Where Temple's bound loses for ¹Σ⁺, ³Σ⁺ and ³Π in BH₃⁶⁺ (line with spacings R, 3R/2 and R, R = 1.25 bohr)

Two electrons move in the continuum around fixed nuclei: B, H(1), H(2) and H(3) lie on a line in that order, with spacings R, 3R/2 and R, where R = 1.25. In atomic units Ĥ = h₁ + h₂ + 1/r₁₂, with h = −∇²/2 − 5/r_B − 1/r_H(1) − 1/r_H(2) − 1/r_H(3). Energies omit the nuclear repulsion, 1/1.25 + 5/1.25 + 1/1.875 + 1/3.125 + 5/3.125 + 5/4.375 ≈ 8.396. The point group is C∞v, of whose rotations about the z axis only multiples of 45° are used to sort the states. In each of the sectors ¹Σ⁺ (totally symmetric), ³Σ⁺ and ³Π (transforming like x), the levels are E₀ ≤ E₁ ≤ …, with each multiplet counted once. How is a trial function's residual spread over kinetic energy, and what does weighting it gain?

Bounds are rounded outwards (lower ones and ρ down, upper ones up), and gaps and percentages come from the printed numbers. Gaps, w and w·m are rounded up, and shares of ‖r‖² down.

Certified lower bounds on the levels of h include −13.922 (1σ), −5.116 (2σ), −4.384 (1π), −4.135 (3σ), −3.395 (4σ), −2.712 (2π) and −2.251 (3π). Their sums bound the levels of Ĥ, as the repulsion is positive. Bazley's projection, 1/r₁₂ ≥ (Q r₁₂ Q)⁻¹ with Q spanned by the pairs of 48 orbitals, restores part of it:

sector | some low configurations without repulsion | Bazley's E₀ ≥ | Bazley's E₁ ≥
¹Σ⁺ | (1σ)² −27.844, 1σ 2σ −19.038, 1σ 3σ −18.057 | −25.059 | −17.993
³Σ⁺ | 1σ 2σ −19.038, 1σ 3σ −18.057, 1σ 4σ −17.317 | −18.087 | −17.076
³Π | 1σ 1π −18.306, 1σ 2π −16.634, 1σ 3π −16.173 | −17.236 | −16.081

For a normalized ψ of K symmetrized correlated Gaussians, λ = ⟨Ĥ⟩ is an upper bound and r = (Ĥ − λ)ψ is the residual. If λ < ρ ≤ E₁, then (Ĥ − E₀)(Ĥ − ρ) ≥ 0, which gives Temple's E₀ ≥ λ − ‖r‖²/(ρ − λ). Even with half its kinetic energy, h is certified to stay above −30. So with T the electrons' kinetic energy and any s > 0, Ĥ + c ≥ (T + s)/2 for c = 60 + s/2. Dividing the product by Ĥ + c discounts the residual's short wavelengths, and gives the weighted bound E₀ ≥ λ − μ(ρ + c)/(ρ − λ) for a certified μ ≥ 2⟨r|(T + s)⁻¹|r⟩. Both norms are rounded up far enough to cover the rounding of λ.

Both norms come from m(t) = ⟨r|exp(−tT)|r⟩, in which kinetic energies above about 1/t are damped: ‖r‖² = m(0), and μ must be at least 2∫exp(−st)m(t)dt over t > 0. That integrand is convex, so trapezoids overestimate it, and any μ ≥ Σ w·m will do. The weight w is exp(−st) times the lengths of the intervals beside t, with 2/s for the unbounded one. Each sector's first table has m for several bases, and that sum for the largest, all rounded up. Its second compares some smaller bases' gaps with their error, estimated by the height δ of their λ above the best one.

¹Σ⁺ has ρ = −17.993, s = 20 and c = 70:

t | m, K = 8 | m, K = 32 | m, K = 128 | w | w·m
0 | 97.8 | 15.6 | 2.99 | 5.00×10⁻⁸ | 1.50×10⁻⁷
5×10⁻⁸ | not computed | not computed | 0.647 | 2.00×10⁻⁷ | 1.30×10⁻⁷
2×10⁻⁷ | not computed | not computed | 0.137 | 9.50×10⁻⁷ | 1.31×10⁻⁷
1×10⁻⁶ | not computed | 4.49 | 0.0160 | 4.80×10⁻⁶ | 7.68×10⁻⁸
5×10⁻⁶ | not computed | 1.09 | 0.00328 | 1.90×10⁻⁵ | 6.24×10⁻⁸
2×10⁻⁵ | 44.2 | 0.314 | 0.00115 | 9.50×10⁻⁵ | 1.10×10⁻⁷
0.0001 | 15.2 | 0.0822 | 0.000342 | 0.000480 | 1.65×10⁻⁷
0.0005 | 3.21 | 0.0222 | 9.09×10⁻⁵ | 0.00189 | 1.72×10⁻⁷
0.002 | 0.853 | 0.00578 | 2.41×10⁻⁵ | 0.00913 | 2.21×10⁻⁷
0.01 | 0.128 | 0.00113 | 3.98×10⁻⁶ | 0.0393 | 1.57×10⁻⁷
0.05 | 0.0209 | 0.000161 | 3.98×10⁻⁷ | 0.0516 | 2.06×10⁻⁸

The sum is at most 1.40×10⁻⁶. With μ = 1.40×10⁻⁶ and λ = −24.7351329 the gap is 1.40×10⁻⁶·52.007/6.7421329 ≤ 0.0000108, against Temple's 2.99/6.7421329 ≤ 0.444. So E₀ ∈ [−24.7351437, −24.7351329].

K | λ | δ | ‖r‖² | μ | Temple gap/δ | weighted gap/δ
2 | −24.207 | 0.528 | 299 | 1.10 | 91 | 17
4 | −24.616 | 0.119 | 187 | 0.261 | 237 | 17
8 | −24.721 | 0.0141 | 97.8 | 0.0336 | 1031 | 18
16 | −24.7336 | 0.00153 | 42.9 | 0.00356 | 4160 | 18
32 | −24.73502 | 0.000113 | 15.6 | 0.000275 | 20477 | 19

³Σ⁺ has ρ = −17.076, s = 20 and c = 70:

t | m, K = 16 | m, K = 64 | m, K = 256 | w | w·m
0 | 52.8 | 9.05 | 2.32 | 2.00×10⁻⁷ | 4.64×10⁻⁷
2×10⁻⁷ | not computed | not computed | 0.233 | 1.00×10⁻⁶ | 2.33×10⁻⁷
1×10⁻⁶ | not computed | not computed | 0.0381 | 4.80×10⁻⁶ | 1.83×10⁻⁷
5×10⁻⁶ | not computed | 1.01 | 0.0110 | 1.90×10⁻⁵ | 2.09×10⁻⁷
2×10⁻⁵ | 22.2 | 0.444 | 0.00507 | 9.50×10⁻⁵ | 4.82×10⁻⁷
0.0001 | 7.66 | 0.140 | 0.00183 | 0.000480 | 8.79×10⁻⁷
0.0005 | 2.39 | 0.0420 | 0.000621 | 0.00189 | 1.18×10⁻⁶
0.002 | 0.912 | 0.0123 | 0.000216 | 0.00913 | 1.98×10⁻⁶
0.01 | 0.192 | 0.00234 | 4.72×10⁻⁵ | 0.0393 | 1.86×10⁻⁶
0.05 | 0.0294 | 0.000368 | 6.74×10⁻⁶ | 0.0516 | 3.48×10⁻⁷

The sum is at most 7.82×10⁻⁶. With μ = 7.82×10⁻⁶ and λ = −17.997548 the gap is 7.82×10⁻⁶·52.924/0.921548 ≤ 0.000450, against Temple's 2.32/0.921548 ≤ 2.52. So E₀ ∈ [−17.997998, −17.997548].

K | λ | δ | ‖r‖² | μ | Temple gap/δ | weighted gap/δ
2 | −17.481 | 0.517 | 187 | 0.807 | 893 | 204
4 | −17.812 | 0.186 | 88.3 | 0.116 | 645 | 45
8 | −17.930 | 0.0675 | 95.4 | 0.104 | 1655 | 95
16 | −17.981 | 0.0165 | 52.8 | 0.0288 | 3536 | 102

³Π has ρ = −16.081, s = 20 and c = 70 (its Gaussians also reach ³Φ, which Bazley's bound puts above −15.282):

t | m, K = 8 | m, K = 32 | m, K = 128 | w | w·m
0 | 70.8 | 14.2 | 4.62 | 1.00×10⁻⁶ | 4.62×10⁻⁶
1×10⁻⁶ | not computed | not computed | 0.427 | 5.00×10⁻⁶ | 2.14×10⁻⁶
5×10⁻⁶ | not computed | 2.53 | 0.107 | 1.90×10⁻⁵ | 2.04×10⁻⁶
2×10⁻⁵ | 39.4 | 0.741 | 0.0401 | 9.50×10⁻⁵ | 3.81×10⁻⁶
0.0001 | 17.4 | 0.239 | 0.0137 | 0.000480 | 6.58×10⁻⁶
0.0005 | 3.41 | 0.0739 | 0.00552 | 0.00189 | 1.05×10⁻⁵
0.002 | 0.909 | 0.0216 | 0.00214 | 0.00913 | 1.96×10⁻⁵
0.01 | 0.226 | 0.00540 | 0.000548 | 0.0393 | 2.16×10⁻⁵
0.05 | 0.0442 | 0.00106 | 9.15×10⁻⁵ | 0.0516 | 4.73×10⁻⁶

The sum is at most 7.57×10⁻⁵. With μ = 7.57×10⁻⁵ and λ = −17.15452 the gap is 7.57×10⁻⁵·53.919/1.07352 ≤ 0.00381, against Temple's 4.62/1.07352 ≤ 4.31. So E₀ ∈ [−17.15833, −17.15452].

K | λ | δ | ‖r‖² | μ | Temple gap/δ | weighted gap/δ
2 | −16.627 | 0.528 | 176 | 0.795 | 611 | 149
4 | −17.016 | 0.139 | 128 | 0.229 | 985 | 95
8 | −17.130 | 0.0245 | 70.8 | 0.0395 | 2755 | 83

At most 2.72 m(t) of ‖r‖² can lie at kinetic energies T < 1/t, so the rest lies higher. That share is shown for the largest basis, using a lower bound on its ‖r‖². The table also gives the factors by which the error and the two norms fall as K grows, and the enclosure's width relative to the ionization energy (the ion's ground energy, from a separate trial function, less this level's upper bound: −13.851 + 24.735 = 10.884 for ¹Σ⁺, −13.851 + 17.997 = 4.146 for ³Σ⁺, −13.851 + 17.154 = 3.303 for ³Π).

sector | share of ‖r‖² | K | δ falls by | μ by | ‖r‖² by | width | seconds for the largest basis
¹Σ⁺ | 1 − 2.72·0.137/2.97 ≥ 87% at T > 5000000 | 8 → 32 | 125 | 122 | 6.3 | 0.000099% | 8.4
³Σ⁺ | 1 − 2.72·0.233/2.31 ≥ 72% at T > 5000000 | 4 → 16 | 11 | 4.0 | 1.7 | 0.011% | 27
³Π | 1 − 2.72·0.427/4.61 ≥ 74% at T > 1000000 | 2 → 8 | 22 | 20 | 2.5 | 0.12% | 10